Hydrogen in a spherical cavity with a harmonic potential: local-energy bounds

In atomic units, H = −½∇² − 1/r + 0.00125r² acts in the 3D continuum region r < 5, with ψ = 0 at r = 5. Bound E, the second level with ℓ = 1, from both sides. Levels are counted within that sector.

Bounds, including intermediate ones, are rounded outwards (lower ones down, upper ones up). Gaps and shortfalls come from the printed numbers.

The term 0.00125r² is at least 0. Removing the wall at r = 5 lowers every level, to the Coulomb level n = 1 + 2 = 3, so E ≥ −1²/(2·3²) ≥ −0.05556. A share 0.32 of the kinetic energy holds −1/r above its level n = 2, −0.125/0.32. The other 0.68 sees the empty cavity, whose second level exceeds 1.193, so E ≥ 0.68·1.193 − 0.125/0.32 ≥ 0.4206. The tangent 1/r ≤ (27/32)/r² + 8/27 turns the empty cavity's Bessel order 3/2 into 3/4. That function's second positive zero exceeds 6.652, so E ≥ 6.652²/50 − 8/27 ≥ 0.5886.

Put r = 5x and write the radial function as r f(x). On 0 < x < 1,
  Hf = [−16x f″ − 64f′ − (160 − 25x³)f]/(800x).
The boundary condition is f(1) = 0. Any such f with one simple node and a bounded local energy e = Hf/f is the second eigenfunction of H − e, with eigenvalue 0, so E lies between the extremes of e. The node is put at x = 9/17. For e to stay finite, f needs f′(0) = −(5/2)f(0) (the cusp), f″(1) = −4f′(1) and f″(9/17) = −(68/9)f′(9/17).

The simplest choice is f = 1570266 − 3925665x − 2665872x² + 14303730x³ − 13016050x⁴ + 3733591x⁵ = (1 − x)(9 − 17x)(174474 + 67851x − 429756x² + 219623x³). Then e = (23436576 − 14359552x − 6155566x² + 339255x³ − 2148780x⁴ + 1098115x⁵)/(27915840 + 10856160x − 68760960x² + 35139680x³), which is least at x = 1 and greatest at x = 0, so 0.429 ≤ E ≤ 0.840.

Degree 7 allows:
  f = (1 − x)(9 − 17x)(324 + 126x − 518x² − 475x³ + 964x⁴ − 357x⁵) = 2916 − 7290x − 2430x² + 11335x³ + 12220x⁴ − 36352x⁵ + 25670x⁶ − 6069x⁷,
  f′ = −7290 − 4860x + 34005x² + 48880x³ − 181760x⁴ + 154020x⁵ − 42483x⁶,
  f″ = −4860 + 68010x + 146640x² − 727040x³ + 770100x⁴ − 254898x⁵,
  800x·Hf = 1555200x − 2875680x² − 7215260x³ + 21127830x⁴ − 16423310x⁵ + 2973455x⁶ + 1276540x⁷ − 908800x⁸ + 641750x⁹ − 151725x¹⁰,
  e = (34560 + 35936x − 121804x² + 49750x³ + 8834x⁴ − 2375x⁵ + 4820x⁶ − 1785x⁷)/(51840 + 20160x − 82880x² − 76000x³ + 154240x⁴ − 57120x⁵).
Expand both polynomials in x^j(1 − x)^(7 − j):
j | numerator | denominator | ratio
0 | 34560 | 51840 | 0.667
1 | 277856 | 383040 | 0.725
2 | 819572 | 1126720 | 0.727
3 | 1189370 | 1626400 | 0.731
4 | 918114 | 1239040 | 0.741
5 | 369387 | 511840 | 0.722
6 | 74088 | 113920 | 0.650
7 | 7936 | 10240 | 0.775
The denominators are positive, so f has no other zero and e is a weighted mean of the ratios. Rows 6 and 7 prove 0.650 ≤ E ≤ 0.775.

Degree 8 does better:
  f = (1 − x)(9 − 17x)(12474 + 4851x − 23426x² − 9922x³ + 32920x⁴ − 16845x⁵ + 2380x⁶) = 112266 − 280665x − 124902x² + 602245x³ + 156010x⁴ − 1176199x⁵ + 1019030x⁶ − 348245x⁷ + 40460x⁸,
  f′ = −280665 − 249804x + 1806735x² + 624040x³ − 5880995x⁴ + 6114180x⁵ − 2437715x⁶ + 323680x⁷,
  f″ = −249804 + 3613470x + 1872120x² − 23523980x³ + 30570900x⁴ − 14626290x⁵ + 2265760x⁶,
  800x·Hf = 64890720x − 153462240x² − 163445030x³ + 720789135x⁴ − 695372630x⁵ + 242045725x⁶ + 2651770x⁷ − 35878575x⁸ + 25475750x⁹ − 8706125x¹⁰ + 1011500x¹¹,
  e = (1442016 + 755552x − 4173214x² + 2534431x³ − 248298x⁴ − 125770x⁵ + 164600x⁶ − 84225x⁷ + 11900x⁸)/(1995840 + 776160x − 3748160x² − 1587520x³ + 5267200x⁴ − 2695200x⁵ + 380800x⁶).
Expand both polynomials in x^j(1 − x)^(8 − j):
j | numerator | denominator | ratio
0 | 1442016 | 1995840 | 0.7225
1 | 12291680 | 16742880 | 0.7341
2 | 41492098 | 57568480 | 0.7207
3 | 74114635 | 103989920 | 0.7127
4 | 77211087 | 107981600 | 0.7150
5 | 47958284 | 66467840 | 0.7215
6 | 17286642 | 23983680 | 0.7208
7 | 3332336 | 4718080 | 0.7063
8 | 276992 | 389120 | 0.7118
Rows 7 and 1, rounded outwards, prove 0.7062 ≤ E ≤ 0.7342. Subdivision sharpens that to 0.7107 ≤ E ≤ 0.7266, with e least near x = 0.96.

The next level in the sector is Δ ≈ 1.12 higher. Polynomials that share a numerical solution's node, near x = 0.5301, are fitted to flatten e about its energy. Checked exactly, they give:
degree | lower | upper | gap/Δ | seconds
7 | 0.712 | 0.725 | 0.012 | 0.01
9 | 0.71841 | 0.71886 | 4.0e-4 | 0.02
11 | 0.718619 | 0.718631 | 1.1e-5 | 0.03
13 | 0.71862497 | 0.71862518 | 1.9e-7 | 0.04

At E ≈ 0.7186 the eigenfunction's series begins 1 − 2.5x − 1.09x² + 5.60x³ − 0.541x⁴ − 4.99x⁵, and f/112266 begins 1 − 2.5x − 1.11x² + 5.36x³ + 1.39x⁴ − 10.5x⁵. The printed f of degree 8 has ⟨r⟩ ≈ 2.682, against 2.683 for the eigenfunction (both uncertified). Its bounds are 0.014 Δ apart, while its mean energy is only 2.2e-6 Δ above E (from unrounded values). With the node held at 9/17, the fit of degree 13 gives only 0.7150 ≤ E ≤ 0.7224, a gap of 0.0066 Δ. The comparison bounds fall short of the best upper bound by 0.69 Δ (free atom), 0.27 Δ (shared kinetic energy) and 0.12 Δ (inverse-square tangent).

Local-energy bounds on the same level as the outer wall moves:
outer wall's r | lower | upper
3.5 | 1.7537 | 1.7538
4.5 | 0.9442 | 0.9443
5 | 0.7186 | 0.7187
6.5 | 0.3477 | 0.3478